A sum of squares for eight Majorana fermions with six couplings

The γᵢ are Hermitian, with γᵢγⱼ + γⱼγᵢ = 2δᵢⱼ, and act on 16 states, of both fermion parities. A string is a Hermitian product such as iγ₁γ₂, and squares to 1. Enclose the lowest eigenvalue E₀ of
  (a) H = −3iγ₃γ₄ − 2iγ₅γ₇ + 2γ₁γ₂γ₄γ₅ − 2γ₁γ₃γ₄γ₇ − 2γ₂γ₃γ₅γ₇ − 2γ₄γ₅γ₆γ₈
  (b) H = 2iγ₃γ₄ − 3iγ₅γ₇ + 3γ₁γ₂γ₄γ₅ + γ₁γ₃γ₄γ₇ + γ₂γ₃γ₅γ₇ + 2γ₄γ₅γ₆γ₈
  (c) H = −2iγ₃γ₄ − iγ₅γ₇ + γ₁γ₂γ₄γ₅ + γ₁γ₃γ₄γ₇ + γ₂γ₃γ₅γ₇ − 3γ₄γ₅γ₆γ₈

Bounds are rounded outwards (lower ones down, upper ones up). Unless stated otherwise, percentages come from the rounded numbers as printed.

(a) Giving each term its own lowest eigenvalue, E₀ ≥ −13. The aim is to write the energy as a constant plus squares A†A, whose means cannot be negative. Take
  A₁ = 2 − 5γ₄γ₅γ₆γ₈ − 3iγ₃γ₅γ₆γ₈ − 2γ₂γ₃γ₄γ₆γ₇γ₈ + 2γ₁γ₃γ₅γ₆γ₇γ₈
    A₁†A₁ = 46 − 20γ₄γ₅γ₆γ₈ − 30iγ₃γ₄ − 20γ₂γ₃γ₅γ₇ − 20γ₁γ₃γ₄γ₇ − 12iγ₁γ₇ + 8γ₁γ₂γ₄γ₅
  A₂ = 3γ₁γ₃γ₄γ₇ + 6γ₂γ₃γ₅γ₇ + 5iγ₂γ₃ + 3iγ₁γ₂γ₃γ₅
    A₂†A₂ = 79 + 36γ₁γ₂γ₄γ₅ − 60iγ₅γ₇ + 36iγ₁γ₇
Let W = 3A₁†A₁ + A₂†A₂, and compare it with the energy term by term:
operator | coefficient in W | in 30H
iγ₃γ₄ | 3·(−30) = −90 | −90
iγ₅γ₇ | −60 | −60
γ₁γ₂γ₄γ₅ | 3·8 + 36 = 60 | 60
γ₁γ₃γ₄γ₇ | 3·(−20) = −60 | −60
γ₂γ₃γ₅γ₇ | 3·(−20) = −60 | −60
γ₄γ₅γ₆γ₈ | 3·(−20) = −60 | −60
iγ₁γ₇ | 3·(−12) + 36 = 0 | 0
1 | 3·46 + 79 = 217 | 0
So 30H = W − 217. As ⟨W⟩ ≥ 0, E₀ ≥ −217/30 ≥ −7.2334.

For an upper bound, start from the uniform mixture with iγ₃γ₄ = iγ₅γ₇ = 1. With c = cos θ and s = sin θ, U = exp(iθG/2) has U†PU = cP + i·sPG if P anticommutes with G. Apply U in turn for
  G = γ₁γ₃γ₄γ₅, c₁ = 21/29, s₁ = −20/29
  G = γ₃γ₅γ₆γ₈, c₂ = 24/25, s₂ = −7/25
  G = γ₁γ₂γ₄γ₇, c₃ = 40/41, s₃ = −9/41
Only products of the fixed strings have nonzero means in the starting state, so ⟨iγ₃γ₄⟩ = c₂c₃ = 192/205, ⟨iγ₅γ₇⟩ = c₁c₂c₃ = 4032/5945, ⟨γ₁γ₂γ₄γ₅⟩ = c₁c₂s₃ = −4536/29725, ⟨γ₁γ₃γ₄γ₇⟩ = −s₁c₂c₃ = 768/1189, ⟨γ₂γ₃γ₅γ₇⟩ = 0, ⟨γ₄γ₅γ₆γ₈⟩ = −s₂c₃ = 56/205. This gives ⟨H⟩ = −3·(192/205) − 2·(4032/5945) + 2·(−4536/29725) − 2·(768/1189) − 2·(56/205) ≤ −6.3095.

Hence −7.2334 ≤ E₀ ≤ −6.3095, a gap of 15% of the trial energy's depth below the spectrum's mean (at 0). Numerically (uncertified) E₀ ≈ −6.9207, so the upper bound has 66% of the slack. Of the unrounded lower bound's slack in the ground state, in shares rounded to add up, the squares in turn hold 92%, 8%.

(b) Term by term, E₀ ≥ −12. Take
  A₁ = 5γ₁γ₂γ₃γ₅ − 3γ₁γ₂γ₄γ₇ − 2γ₃γ₅γ₆γ₈ + iγ₂γ₃γ₄γ₆γ₇γ₈
    A₁² = 39 − 30γ₃γ₄γ₅γ₇ + 20γ₁γ₂γ₆γ₈ + 10iγ₁γ₄γ₅γ₆γ₇γ₈ + 12γ₁γ₂γ₃γ₄γ₅γ₆γ₇γ₈
  A₂ = iγ₅γ₇ + γ₁γ₂γ₄γ₅ + 8γ₁γ₃γ₄γ₇ + 3γ₂γ₃γ₅γ₇ − γ₄γ₅γ₆γ₈ − 2iγ₁γ₇ + 3iγ₁γ₃γ₄γ₅ − 2γ₁γ₃γ₅γ₆γ₇γ₈
    A₂†A₂ = 93 + 16γ₁γ₃γ₄γ₇ + 16γ₂γ₃γ₅γ₇ − 10γ₁γ₂γ₆γ₈ + 48γ₁γ₂γ₄γ₅ + 32iγ₃γ₄ − 48iγ₅γ₇ + 32γ₄γ₅γ₆γ₈ − 4iγ₁γ₄γ₅γ₆γ₇γ₈ + 12γ₃γ₄γ₅γ₇
Let W = 2A₁² + 5A₂†A₂:
operator | in W | in 80H
iγ₃γ₄ | 5·32 = 160 | 160
iγ₅γ₇ | 5·(−48) = −240 | −240
γ₁γ₂γ₄γ₅ | 5·48 = 240 | 240
γ₁γ₃γ₄γ₇ | 5·16 = 80 | 80
γ₂γ₃γ₅γ₇ | 5·16 = 80 | 80
γ₄γ₅γ₆γ₈ | 5·32 = 160 | 160
γ₃γ₄γ₅γ₇ | 2·(−30) + 5·12 = 0 | 0
γ₁γ₂γ₆γ₈ | 2·20 + 5·(−10) = −10 | 0
iγ₁γ₄γ₅γ₆γ₇γ₈ | 2·10 + 5·(−4) = 0 | 0
γ₁γ₂γ₃γ₄γ₅γ₆γ₇γ₈ | 2·12 = 24 | 0
1 | 2·39 + 5·93 = 543 | 0
So 80H = W − 543 + 10γ₁γ₂γ₆γ₈ − 24γ₁γ₂γ₃γ₄γ₅γ₆γ₇γ₈. As ⟨W⟩ ≥ 0 and no string's mean exceeds 1 in size, E₀ ≥ (−543 − 10 − 24)/80 = −7.2125.

For an upper bound, start from the uniform mixture with iγ₃γ₄ = −1, iγ₅γ₇ = 1. Apply U in turn for
  G = γ₁γ₂γ₄γ₇, c₁ = 15/17, s₁ = −8/17
  G = γ₃γ₅γ₆γ₈, c₂ = 24/25, s₂ = −7/25
  G = γ₂γ₄γ₅γ₇, c₃ = 24/25, s₃ = 7/25
Then ⟨iγ₃γ₄⟩ = −c₁c₂c₃ = −1728/2125, ⟨iγ₅γ₇⟩ = c₁c₂ = 72/85, ⟨γ₁γ₂γ₄γ₅⟩ = s₁c₂c₃ = −4608/10625, ⟨γ₁γ₃γ₄γ₇⟩ = 0, ⟨γ₂γ₃γ₅γ₇⟩ = −c₁c₂s₃ = −504/2125, ⟨γ₄γ₅γ₆γ₈⟩ = c₁s₂ = −21/85. This gives ⟨H⟩ = 2·(−1728/2125) − 3·(72/85) + 3·(−4608/10625) − 504/2125 + 2·(−21/85) ≤ −6.1999.

Hence −7.2125 ≤ E₀ ≤ −6.1999, a gap of 16% of the trial energy's depth below the spectrum's mean (at 0). Numerically E₀ ≈ −7.1467, so the upper bound has 94% of the slack. The squares hold 2%, 94%, and the leftover terms 4%.

(c) Term by term, E₀ ≥ −9. Take
  A₁ = iγ₃γ₄ + 5γ₂γ₃γ₅γ₇ + 2γ₄γ₅γ₆γ₈ − 2iγ₁γ₇ − 4iγ₂γ₄γ₅γ₇ − γ₁γ₂γ₆γ₈ − 3γ₂γ₃γ₄γ₆γ₇γ₈
    A₁†A₁ = 60 + 10γ₁γ₃γ₄γ₇ + 20γ₂γ₃γ₅γ₇ + 10iγ₁γ₂γ₃γ₄γ₆γ₈ − 40iγ₃γ₄ − 30γ₄γ₅γ₆γ₈ + 20γ₁γ₂γ₄γ₅
  A₂ = 3 − 4γ₄γ₅γ₆γ₈ + iγ₁γ₂γ₃γ₅ − 2iγ₄γ₆γ₇γ₈ − γ₁γ₃γ₅γ₆γ₇γ₈
    A₂†A₂ = 31 − 24γ₄γ₅γ₆γ₈ − 8iγ₁γ₂γ₃γ₄γ₆γ₈ − 16iγ₅γ₇ + 8γ₁γ₃γ₄γ₇ + 4γ₁γ₂γ₃γ₄γ₅γ₆γ₇γ₈
Let W = 4A₁†A₁ + 5A₂†A₂:
operator | in W | in 80H
iγ₃γ₄ | 4·(−40) = −160 | −160
iγ₅γ₇ | 5·(−16) = −80 | −80
γ₁γ₂γ₄γ₅ | 4·20 = 80 | 80
γ₁γ₃γ₄γ₇ | 4·10 + 5·8 = 80 | 80
γ₂γ₃γ₅γ₇ | 4·20 = 80 | 80
γ₄γ₅γ₆γ₈ | 4·(−30) + 5·(−24) = −240 | −240
iγ₁γ₂γ₃γ₄γ₆γ₈ | 4·10 + 5·(−8) = 0 | 0
γ₁γ₂γ₃γ₄γ₅γ₆γ₇γ₈ | 5·4 = 20 | 0
1 | 4·60 + 5·31 = 395 | 0
So 80H = W − 395 − 20γ₁γ₂γ₃γ₄γ₅γ₆γ₇γ₈. Thus E₀ ≥ (−395 − 20)/80 = −83/16 = −5.1875.

For an upper bound, start from the uniform mixture with γ₁γ₂γ₄γ₅ = −1, γ₄γ₅γ₆γ₈ = 1. Apply U in turn for
  G = γ₃γ₅γ₆γ₈, c₁ = 15/17, s₁ = 8/17
  G = γ₁γ₂γ₄γ₇, c₂ = 40/41, s₂ = 9/41
Then ⟨iγ₃γ₄⟩ = s₁c₂ = 320/697, ⟨iγ₅γ₇⟩ = c₁s₂ = 135/697, ⟨γ₁γ₂γ₄γ₅⟩ = −c₁c₂ = −600/697, ⟨γ₁γ₃γ₄γ₇⟩ = ⟨γ₂γ₃γ₅γ₇⟩ = 0, ⟨γ₄γ₅γ₆γ₈⟩ = c₁c₂ = 600/697. This gives ⟨H⟩ = −2·(320/697) − 135/697 − 600/697 − 3·(600/697) = −3175/697 ≤ −4.5552.

Hence −5.1875 ≤ E₀ ≤ −4.5552, a gap of 14% of the trial energy's depth below the spectrum's mean (at 0). Numerically E₀ ≈ −5.1506, so the upper bound has 94% of the slack. The squares hold 50%, 50%, and the leftover terms 0%.